Spectral gap of a quantum graph with eleven vertices and 19 wires

The wires are AK, BC of length 1; AB, CH, EH, EJ, FG, GI, GK, IJ of length 2; AD, BD, CJ, DF, DG, FH, IK of length 3; BE, EK of length 4. The Hamiltonian is −d²/dx², with ψ continuous and outgoing slopes that add up to zero at each vertex, so λ₁ = 0. Bound the gap λ₂. Then enclose the next levels.

Bounds are rounded outwards (lower ones down, upper ones up). Percentages and ratios come from the printed bounds.

No single cut disconnects the graph, so rearrangement compares it with a ring of the same length 47: λ₂ ≥ 4π²/2209 ≥ 0.0178.

From above, take ψ linear on each wire, with A = −4, B = 4, C = 8, D = −11, E = 12, F = −9, G = −9, H = 8, I = −1, J = 10, K = −4.

wire | ℓ | ∫ψ′² | ∫ψ | ∫ψ²
AB | 2 | 32 | 0 | 32/3
AD | 3 | 49/3 | −45/2 | 181
AK | 1 | 0 | −4 | 16
BC | 1 | 16 | 6 | 112/3
BD | 3 | 75 | −21/2 | 93
BE | 4 | 16 | 32 | 832/3
CH | 2 | 0 | 16 | 128
CJ | 3 | 4/3 | 27 | 244
DF | 3 | 4/3 | −30 | 301
DG | 3 | 4/3 | −30 | 301
EH | 2 | 8 | 20 | 608/3
EJ | 2 | 2 | 22 | 728/3
EK | 4 | 64 | 16 | 448/3
FG | 2 | 0 | −18 | 162
FH | 3 | 289/3 | −3/2 | 73
GI | 2 | 32 | −10 | 182/3
GK | 2 | 25/2 | −13 | 266/3
IJ | 2 | 121/2 | 9 | 182/3
IK | 3 | 3 | −15/2 | 21
all | 47 | 1313/3 | 1 | 2650

With its mean removed, λ₂ ≤ (1313/3)/(2650 − 1²/47) = 61711/373647 ≤ 0.1652.

On all such functions, ∫ψ′² − 0.15∫ψ² has the diagonal (1.533, 1.583, 1.533, 0.7333, 0.9, 0.7667, 1.383, 0.9833, 0.9833, 0.9833, 1.583) and the off-diagonals −1.025 for ℓ = 1, −0.55 for ℓ = 2, −0.4083 for ℓ = 3 and −0.35 for ℓ = 4. Of its pivots 1.53, 1.39, 0.775, 0.185, 0.311, −1.33, 4.55, 1.11, 0.735, 0.394, 0.877, one is negative, so these functions' gap exceeds 0.15. The rest of a general ψ vanishes at the vertices, adds its energy without a cross term, and costs at least π²/16. By Cauchy–Schwarz, 1/λ₂ ≤ 1/0.15 + 16/π², so λ₂ ≥ 0.1206. Dividing the wires into equal elements, the same two arguments give:

length | nodes | lower | upper | width/upper | time
1 | 39 | 0.1486 | 0.1509 | 1.5% | 2 ms
1/2 | 86 | 0.14892 | 0.14950 | 0.39% | 5 ms
1/4 | 180 | 0.14900 | 0.14915 | 0.10% | 20 ms
1/8 | 368 | 0.149023 | 0.149059 | 0.024% | 0.1 s

On a wire of length ℓ, a solution of energy k² is fixed by its end values, which allows an exact count. The number of levels below k² is Σ⌊kℓ/π⌋ plus the number of negative Gaussian pivots of the vertex matrix with diagonal Σ cot kℓ and off-diagonals −1/sin kℓ.

Here every kℓ is below π, so only the pivots count.

k | pivots, A to K | count
0.38604 | 3.93, 3.43, 1.87, 0.086, −8.18, 4.42, 5.77, 2.17, 1.69, 0.268, 0.0022 | 1
0.38605 | 3.93, 3.43, 1.87, 0.086, −8.21, 4.42, 5.77, 2.17, 1.69, 0.268, −0.0040 | 2

The count alone gives 0.1490268 ≤ λ₂ ≤ 0.1490347, and its lower bound is 8.4 times the first one.

The same count encloses the next levels, here beside Friedlander's lower bound (nπ/94)² and the levels ((n − 1)π/47)² of an interval, which are no bound in general.

n | Friedlander | interval | lower | upper
3 | 0.0100 | 0.0179 | 0.2057 | 0.2058
4 | 0.0178 | 0.0402 | 0.2507 | 0.2508
5 | 0.0279 | 0.0715 | 0.3240 | 0.3241
6 | 0.0402 | 0.112 | 0.4436 | 0.4437
7 | 0.0547 | 0.161 | 0.5032 | 0.5033
8 | 0.0714 | 0.219 | 0.6428 | 0.6429
9 | 0.0904 | 0.286 | 0.6670 | 0.6671
10 | 0.111 | 0.362 | 0.7505 | 0.7507
11 | 0.135 | 0.447 | 0.9802 | 0.9803
12 | 0.160 | 0.541 | 1.139 | 1.141